Gap of a frustration-free condensate with 3 modes

N bosons with annihilators a, b, c have the Hamiltonian H/N, where H = 3B₁†B₁ + 3B₂†B₂ + 3B₃†B₃ + 2B₄†B₄ and
B₁ = ab − 2ac
B₂ = ab − bc
B₃ = 2ac − bc
B₄ = b² − 4c²
Bound the least nonzero level Δ as N → ∞.

All bounds are rounded outwards (lower ones down, upper ones up). The percentage width comes from the printed bounds.

H is a sum of positive terms hᵢⱼ, one for each pair of particles. On monomials in the creation operators it acts by differentiation, and is an integer matrix. Two particles: H = [[6,−6,−3], [−6,24,−6], [−3,−6,6]] on ab,ac,bc; H = [[4,−16], [−16,64]] on b²,c²; and H = 0 on any other pair. So a pair term has norm 68.

Upper bounds. A condensate φ on which every B vanishes has zero energy. Move one boson to an eigenvector of the weighted sum of ∇B∇Bᵀ/|φ|². That state is an eigenstate of H/N up to an error of order 1/√N, so each nonzero eigenvalue x is at least Δ. For example, by amplitudes a:b:c,
1:0:0 has [[0,0,0], [0,6,−6], [0,−6,24]], x(x² − 30x + 108) = 0, so Δ ≤ 15 − 3√13 ≤ 4.1834.
1:2:1 has [[12,−3,−6], [−3,19,−35], [−6,−35,76]]/3, x(3x² − 107x + 438) = 0, so Δ ≤ (107 − √6193)/6 ≤ 4.718.

Lower bounds. H² sums products of pair terms that coincide (≥ 0), share one particle (T) or are disjoint (R ≥ 0). If T + tR ≥ κH for n particles and some fixed t, averaging over the n-subsets of N particles gives T + tR(n − 3)/(N − 3) ≥ κH(N − 2)/(n − 2). For large N the left side is at most H², so Δ ≥ κ/(n − 2). For n = 3, κ is the least generalized eigenvalue away from the zero mode. On the class of connected states on which H acts:
a²b,a²c,ab²,abc,ac²,b³,b²c,bc²,c³: H = [[12,−12,0,−3,0,0,0,0,0], [−12,48,0,−6,0,0,0,0,0], [0,0,16,−6,−16,0,−6,0,0], [−6,−12,−12,36,−12,0,−12,−6,0], [0,0,−16,−6,112,0,0,−12,0], [0,0,0,0,0,12,0,−16,0], [0,0,−6,−6,0,0,16,0,−48], [0,0,0,−3,−12,−48,0,76,0], [0,0,0,0,0,0,−16,0,192]], T = [[144,−360,36,−72,36,0,36,18,0], [−360,1224,72,−306,72,0,72,36,0], [36,72,186,−18,−888,0,−120,228,288], [−144,−612,−36,810,−1188,288,−228,−528,576], [36,72,−888,−594,7368,576,168,−1896,0], [0,0,0,48,192,96,0,−320,0], [36,72,−120,−114,168,0,698,36,−6720], [18,36,228,−264,−1896,−960,36,2192,0], [0,0,96,96,0,0,−2240,0,24576]], κ = −25.93
That proves nothing.

Lower bounds on Δ as n grows. Knabe's version uses only the n-particle gap ε and the pair term's norm, and the other columns are κ/(n − 2):
n | largest matrix | gap ε of H ≥ | Knabe (ε − 68)/(n − 2) | t = 0 | t = 1 | t = 100 | seconds
3 | 9 | 2.232 | none | fails (≈ −26) | fails (≈ −26) | fails (≈ −26) | 0.01
4 | 14 | 6.44 | none | fails (≈ −15) | fails (≈ −12) | fails (≈ −3.8) | 0.01
5 | 20 | 12.29 | none | fails (≈ −10) | fails (≈ −6.3) | 3.23 | 0.02
7 | 35 | 21.98 | none | fails (≈ −5.7) | 0.0890 | 4.086 | 0.02
10 | 65 | 35.62 | none | fails (≈ −2.3) | 2.80 | 4.157 | 0.04
15 | 135 | 56.88 | none | 0.136 | 3.62 | 4.168 | 0.09
25 | 350 | 98.84 | 1.34 | 1.67 | 3.88 | 4.1753 | 0.6

So 4.1753 ≤ Δ ≤ 4.1834, a width of 0.19% of the upper bound. A worst state (uncertified) at n = 25, t = 100 has mean composition 96:4:<1%, against 100:0:0% for the best condensate above.